From DQ towards DQG, one inequality at a time: SiN⁻ at 3.2 Å, (8e, 7o)

The bond is stretched from 1.59 to 3.2 Å. H is the Coulomb Hamiltonian of 8 electrons in the 7 natural orbitals of a ¹A₁ CASSCF/cc-pVTZ solution, with 7 inner orbitals (5 a₁, 1 b₁, 1 b₂) kept full. This finite model is defined by its integrals in double precision, and its lower bounds say nothing about the continuum.

Orbitals (C2v labels; main atomic weights):
1 (a₁): σ*; Si 3s 85%, N 2s 13%
2 (a₁): σ; N 2p 60%, Si 3p 39%
3 (b₁), 4 (b₂): π; N 2p 53%, Si 3p 46%
5 (b₁), 6 (b₂): π*; Si 3p 51%, N 2p 48%
7 (a₁): σ*; Si 3p 58%, N 2p 39%

The determinant Φ with occupations |2222000⟩ lies at −342.8453 hartree. E is H's lowest singlet eigenvalue, in millihartree (mEh) from there, and −E will be called the correlation energy. Starting from the DQ lower bound, how much does each short violated inequality of type G buy?

Energy bounds are rounded outwards (lower ones down, upper ones up). The gaps and percentages that follow come from the printed numbers.

⟨H⟩ is linear in the one- and two-electron density matrices (the moments), so its minimum under conditions that every state obeys is a lower bound, here certified in interval arithmetic. The minimizing moments are called the optimum. With annihilators a, occupations n = a†a and their total N, ⟨B†B⟩ ≥ 0 for any linear combination B of monomials aa (D), a†a† (Q) or a†a (G). The moments are spin-invariant, and obey the sum rules ⟨X(N − 8)⟩ = ⟨XS_z⟩ = 0 for X = 1 or a†a.

Full CI (142 ¹A₁ functions) gives a state Ψ with the leading weights |2222000⟩ 0.184, |2211110⟩ 0.143, |2202200⟩ 0.112, |2220020⟩ 0.112, |2200220⟩ 0.073, |2112101⟩ 0.065 and occupations 1.998, 1.469, 1.148, 1.148, 0.852, 0.852, 0.532. With such a weight, Φ may lie well above the Hartree–Fock determinant, which would make relative gaps look smaller. Ψ proves E ≤ −439.12 and is numerically exact, so a lower bound's gap to that is its own slack. DQ gives E ≥ −2062.2, a gap of 370% of the correlation energy, and DQG gives E ≥ −451.85 (2.9%, in 0.1 s). Each step below finds a few monomials that expose a violation in the last optimum, imposes the condition on all their combinations (a small block of its matrix), and minimizes again. Progress is given as a share of the way from DQ to DQG. Moments are uncertified, and those of the DQ optimum include the occupations 1.980, 1.004, 1.000, 1.000, 1.000, 1.000, 1.016.

Step 1. The optimum violates G on orbitals 3, 4 [π] and 5, 6 [π*]. Take B₁ = a†₅↓a₆↓ and B₂ = a†₃↑a₄↑.
rounded mean of | Ψ | DQ
B₁†B₁ = (1−n₅↓)n₆↓ = n₆↓ − n₅↓n₆↓ | 0.272 | 0.001
B₂†B₂ = (1−n₃↑)n₄↑ = n₄↑ − n₃↑n₄↑ | 0.272 | 0.001
B₁†B₂ = a†₆↓a₅↓a†₃↑a₄↑ = a†₃↑a†₆↓a₅↓a₄↑ | −0.220 | −0.500
In the last column the cross term's size exceeds the Cauchy–Schwarz limit √(0.001×0.001) = 0.001. For B = B₁ + B₂, ⟨B†B⟩ = 0.001 + 0.001 − 2×0.500 = −0.998, against 0.104 in Ψ. Then E ≥ −2061.4, up by 0.8, and 0.05% of the way.

Step 2. The optimum violates G on orbitals 2 [σ], 3 [π], 5 [π*] and 7 [σ*]. Take B₁ = a†₂↑a₃↑ and B₂ = a†₇↓a₅↓.
rounded mean of | Ψ | after step 1
B₁†B₁ = (1−n₂↑)n₃↑ = n₃↑ − n₂↑n₃↑ | 0.167 | 0.004
B₂†B₂ = n₅↓(1−n₇↓) = n₅↓ − n₅↓n₇↓ | 0.327 | 0.003
B₁†B₂ = a†₃↑a₂↑a†₇↓a₅↓ = a†₃↑a†₇↓a₅↓a₂↑ | −0.177 | −0.495
In the last column the cross term's size exceeds the Cauchy–Schwarz limit √(0.004×0.003) = 0.003. For B = B₁ + B₂, ⟨B†B⟩ = 0.004 + 0.003 − 2×0.495 = −0.983, against 0.140 in Ψ. Then E ≥ −2061.0, up by 0.4, and 0.1% of the way.

Step 3. The optimum violates G on orbitals 3 [π] and 5 [π*]. For B = a†₃↑a₅↑, B†B = (1−n₃↑)n₅↑ = n₅↑ − n₃↑n₅↑ has the mean 0.330 in Ψ, but −0.419 in that optimum. Then E ≥ −2060.4, up by 0.6, and 0.1% of the way.

Step 4. The optimum violates G on orbitals 2 [σ], 4 [π], 6 [π*] and 7 [σ*]. Take B₁ = a†₇↓a₆↓ and B₂ = a†₂↑a₄↑.
rounded mean of | Ψ | after step 3
B₁†B₁ = n₆↓(1−n₇↓) = n₆↓ − n₆↓n₇↓ | 0.327 | −0.199
B₂†B₂ = (1−n₂↑)n₄↑ = n₄↑ − n₂↑n₄↑ | 0.167 | −0.199
B₁†B₂ = a†₆↓a₇↓a†₂↑a₄↑ = a†₂↑a†₆↓a₇↓a₄↑ | −0.177 | −0.668
The last column's −0.199 for B₁ is already impossible, and the cross term makes it worse. For B = B₁ + B₂, ⟨B†B⟩ = −0.199 − 0.199 − 2×0.668 = −1.734, against 0.140 in Ψ. Then E ≥ −2057.9, up by 2.5, and 0.3% of the way.

Step 5. The optimum violates G on orbitals 3, 4 [π] and 5, 6 [π*]. Take B₁ = a†₅↑a₃↑ and B₂ = a†₆↓a₄↓.
rounded mean of | Ψ | after step 4
B₁†B₁ = n₃↑(1−n₅↑) = n₃↑ − n₃↑n₅↑ | 0.478 | 0.000
B₂†B₂ = n₄↓(1−n₆↓) = n₄↓ − n₄↓n₆↓ | 0.478 | −0.166
B₁†B₂ = a†₃↑a₅↑a†₆↓a₄↓ = −a†₃↑a†₆↓a₅↑a₄↓ | −0.105 | −0.587
The last column's −0.166 for B₂ is already impossible, and the cross term makes it worse. For B = B₁ + B₂, ⟨B†B⟩ = 0.000 − 0.166 − 2×0.587 = −1.340, against 0.746 in Ψ. Then E ≥ −2056.7, up by 1.2, and 0.3% of the way.

Step 6. The optimum violates G on orbitals 2 [σ], 3, 4 [π], 5, 6 [π*] and 7 [σ*]. Take B₁ = a†₄↓a₆↓, B₂ = a†₃↓a₅↓ and B₃ = a†₂↑a₇↑.
rounded mean of | Ψ | after step 5
B₁†B₁ = (1−n₄↓)n₆↓ = n₆↓ − n₄↓n₆↓ | 0.330 | 0.459
B₂†B₂ = (1−n₃↓)n₅↓ = n₅↓ − n₃↓n₅↓ | 0.330 | 0.459
B₃†B₃ = (1−n₂↑)n₇↑ = n₇↑ − n₂↑n₇↑ | 0.193 | 0.440
B₁†B₂ = a†₆↓a₄↓a†₃↓a₅↓ = −a†₃↓a†₆↓a₅↓a₄↓ | 0.115 | −0.224
B₁†B₃ = a†₆↓a₄↓a†₂↑a₇↑ = −a†₂↑a†₆↓a₇↑a₄↓ | −0.078 | −0.548
B₂†B₃ = a†₅↓a₃↓a†₂↑a₇↑ = −a†₂↑a†₅↓a₇↑a₃↓ | −0.078 | −0.547
For B = B₁ + B₂ + B₃, the last column gives ⟨B†B⟩ = 0.459 + 0.459 + 0.440 − 2×0.224 − 2×0.548 − 2×0.547 = −1.280, against 0.771 in Ψ. Then E ≥ −2054.9, up by 1.8, and 0.5% of the way.

Step 7. The optimum violates G on orbitals 2 [σ], 4 [π], 6 [π*] and 7 [σ*]. Take B₁ = a†₆↑a₄↑, B₂ = a†₄↓a₆↓ and B₃ = a†₂↑a₇↑.
rounded mean of | Ψ | after step 6
B₁†B₁ = n₄↑(1−n₆↑) = n₄↑ − n₄↑n₆↑ | 0.478 | 0.515
B₂†B₂ = (1−n₄↓)n₆↓ = n₆↓ − n₄↓n₆↓ | 0.330 | 0.485
B₃†B₃ = (1−n₂↑)n₇↑ = n₇↑ − n₂↑n₇↑ | 0.193 | 0.463
B₁†B₂ = a†₄↑a₆↑a†₄↓a₆↓ = a†₄↑a†₄↓a₆↓a₆↑ | −0.347 | −0.409
B₁†B₃ = a†₄↑a₆↑a†₂↑a₇↑ = −a†₂↑a†₄↑a₇↑a₆↑ | 0.083 | −0.332
B₂†B₃ = a†₆↓a₄↓a†₂↑a₇↑ = −a†₂↑a†₆↓a₇↑a₄↓ | −0.078 | −0.316
For B = B₁ + B₂ + B₃, the last column gives ⟨B†B⟩ = 0.515 + 0.485 + 0.463 − 2×0.409 − 2×0.332 − 2×0.316 = −0.651, against 0.317 in Ψ. Then E ≥ −2054.3, up by 0.6, and 0.5% of the way.

Step 8. The optimum violates G on orbitals 3, 4 [π] and 5, 6 [π*]. Take B₁ = a†₆↑a₃↓ and B₂ = a†₄↑a₅↓.
rounded mean of | Ψ | after step 7
B₁†B₁ = n₃↓(1−n₆↑) = n₃↓ − n₃↓n₆↑ | 0.304 | 0.213
B₂†B₂ = (1−n₄↑)n₅↓ = n₅↓ − n₄↑n₅↓ | 0.157 | 0.189
B₁†B₂ = a†₃↓a₆↑a†₄↑a₅↓ = −a†₃↓a†₄↑a₆↑a₅↓ | 0.118 | 0.433
In the last column the cross term's size exceeds the Cauchy–Schwarz limit √(0.213×0.189) = 0.201. For B = B₁ − B₂, ⟨B†B⟩ = 0.213 + 0.189 − 2×0.433 = −0.464, against 0.225 in Ψ. Then E ≥ −2052.8, up by 1.5, and 0.6% of the way.

Step 9. The optimum violates G on orbitals 2 [σ], 4 [π], 6 [π*] and 7 [σ*]. Take B₁ = a†₇↑a₄↓ and B₂ = a†₂↑a₆↓.
rounded mean of | Ψ | after step 8
B₁†B₁ = n₄↓(1−n₇↑) = n₄↓ − n₄↓n₇↑ | 0.412 | 0.205
B₂†B₂ = (1−n₂↑)n₆↓ = n₆↓ − n₂↑n₆↓ | 0.104 | 0.174
B₁†B₂ = a†₄↓a₇↑a†₂↑a₆↓ = a†₂↑a†₄↓a₇↑a₆↓ | 0.107 | 0.596
In the last column the cross term's size exceeds the Cauchy–Schwarz limit √(0.205×0.174) = 0.189. For B = B₁ − B₂, ⟨B†B⟩ = 0.205 + 0.174 − 2×0.596 = −0.813, against 0.302 in Ψ. Then E ≥ −2029.4, up by 23.4, and 2.0% of the way.

Step 10. The optimum violates G on orbitals 2 [σ] and 6 [π*]. Take B₁ = a†₆↓a₂↓ and B₂ = a†₂↑a₆↑.
rounded mean of | Ψ | after step 9
B₁†B₁ = n₂↓(1−n₆↓) = n₂↓ − n₂↓n₆↓ | 0.443 | 0.020
B₂†B₂ = (1−n₂↑)n₆↑ = n₆↑ − n₂↑n₆↑ | 0.135 | 0.017
B₁†B₂ = a†₂↓a₆↓a†₂↑a₆↑ = a†₂↑a†₂↓a₆↓a₆↑ | −0.004 | 0.425
In the last column the cross term's size exceeds the Cauchy–Schwarz limit √(0.020×0.017) = 0.018. For B = B₁ − B₂, ⟨B†B⟩ = 0.020 + 0.017 − 2×0.425 = −0.813, against 0.586 in Ψ. Then E ≥ −2028.3, up by 1.1, and 2.1% of the way.

Some later steps, taken in the same way:
step | type | the block's lowest eigenvalue | E ≥ | of the way | gap over −E
15 | G | −0.26 | −1987.4 | 4.6% | 353%
20 | G | −0.19 | −1929.5 | 8.2% | 339%
30 | G | −0.099 | −1846.0 | 13% | 320%
40 | G | −0.074 | −1840.3 | 14% | 319%

At step 10, withdrawing the block of step 1, 2, 3, 4, 5, 6, 7, 8, 9 or 10 would cost 0.9, 3.7, under 0.1, under 0.1, under 0.1, 3.2, 26.4, 25.1, 24.5 or 1.1 mEh. After step 40, the whole matrix still has an eigenvalue of −1.8 in G.